A renormalized lower bound for the spin-1 Heisenberg chain with single-ion anisotropy and a field along z

Each site n ∈ ℤ has a spin Sₙ of length 1 (ħ = 1), and

H = Σₙ [Sₙ·Sₙ₊₁ + 2 (Sᶻₙ)² − Sᶻₙ].

Bound the ground-state energy per site, e, by consistent marginals that a matrix-product tensor compresses.

Bounds are rounded outwards (lower ones down, upper ones up). Gaps come from the printed numbers.

Turning every second spin by π about z makes the summand −SˣₙSˣₙ₊₁ − SʸₙSʸₙ₊₁ + SᶻₙSᶻₙ₊₁ + 2 (Sᶻₙ)² − Sᶻₙ, and all below is in that frame. Take the matrix-product state with A(+) = [[−4, −3], [3, 1]], A(0) = [[7, −1], [1, 3]] and A(−) = [[−2, 2], [−2, 1]]. On the entries 11, 12, 22 of a symmetric M, its transfer map M → ΣAMAᵀ is [[69, 2, 14], [−1, 1, −4], [14, 8, 11]], with leading eigenvalue 72.11. Contracting with the left and right fixed points [[0.816, 0.022], [0.022, 0.184]] and [[0.816, −0.022], [−0.022, 0.184]] (shown rounded) gives ⟨SˣₙSˣₙ₊₁⟩ = 0.6406, ⟨SʸₙSʸₙ₊₁⟩ = 0.2965, ⟨SᶻₙSᶻₙ₊₁⟩ = −0.0735, ⟨(Sᶻₙ)²⟩ = 0.3319 and ⟨Sᶻₙ⟩ = 0.1643, so e ≤ −0.5111. Bond dimension χ = 48 gives e ≤ −0.5645. The best product state found has −0.3134, which puts the correlation energy at about 0.2511. Gaps to −0.5645, in brackets below, are fractions of that.

Minimizing the energy over density matrices of a window whose left and right marginals agree gives e ≥ −1.00001 on 2 sites (173%), −0.673 on 3 (43%), −0.619 on 4 (22%) and −0.600 on 5 (14%), the last in 2 s.

Beyond four sites, keep only ω = (1⊗W⊗1)ρ(1⊗W⊗1)ᵀ, of side 9χ², where W sends the inner spins to the product of their matrices: ++ → [[7, 9], [−9, −8]], +0 → [[−31, −5], [22, 0]], +− → [[14, −11], [−8, 7]], 0+ → [[−31, −22], [5, 0]], 00 → [[48, −10], [10, 8]], 0− → [[−12, 13], [−8, 5]], −+ → [[14, 8], [11, 7]], −0 → [[−12, 8], [−13, 5]], −− → [[0, −2], [2, −3]], and so on. If R and L multiply in one more spin's matrix on the right and on the left, the next length's ω′ ⪰ 0 has tr_right ω′ = (1⊗R)ω(1⊗R)ᵀ and tr_left ω′ = (L⊗1)ω(L⊗1)ᵀ. The state is also averaged over the rotation by π about z, which the four-site ρ must respect. The true state meets all these conditions whatever the tensor, so each entry below is a lower bound on e. A column ends when it stalls, closes the gap or grows costly.

sites | side of ρ | the tensor above | a χ = 3 tensor with energy −0.5570
6 | 729 | −0.596 (13%), 0.1 s | −0.593 (11%), 1 s
8 | 6561 | −0.588 (9.4%), 0.2 s | −0.584 (7.8%), 3 s
12 | 3¹² | −0.583 (7.4%), 0.4 s | −0.575 (4.2%), 7 s
16 | 3¹⁶ | −0.582 (7.0%), 0.6 s | −0.5731 (3.4%), 12 s
24 | 3²⁴ | −0.582 (7.0%), 1 s | −0.5723 (3.1%), 26 s

Compression leaves a gap of 0.0078 at best in this table, 4.6 times smaller than the 0.0355 of five full sites. A random χ = 2 tensor gives −0.607 (17%) on 12 sites. Altogether −0.5723 ≤ e ≤ −0.5645. The lower bound comes from the table's entry for 24 sites and χ = 3, and the upper from the state with χ = 48, by separate certificates that are not printed.

uncertified mean, in the turned frame | optimum on 24 sites, χ = 3 | a trial state of large χ
SˣₙSˣₙ₊₁ | 0.4815 | 0.4793
SʸₙSʸₙ₊₁ | 0.4745 | 0.4691
SᶻₙSᶻₙ₊₁ | −0.1042 | −0.1011
(Sᶻₙ)² | 0.3029 | 0.2996
Sᶻₙ | 0.1179 | 0.1140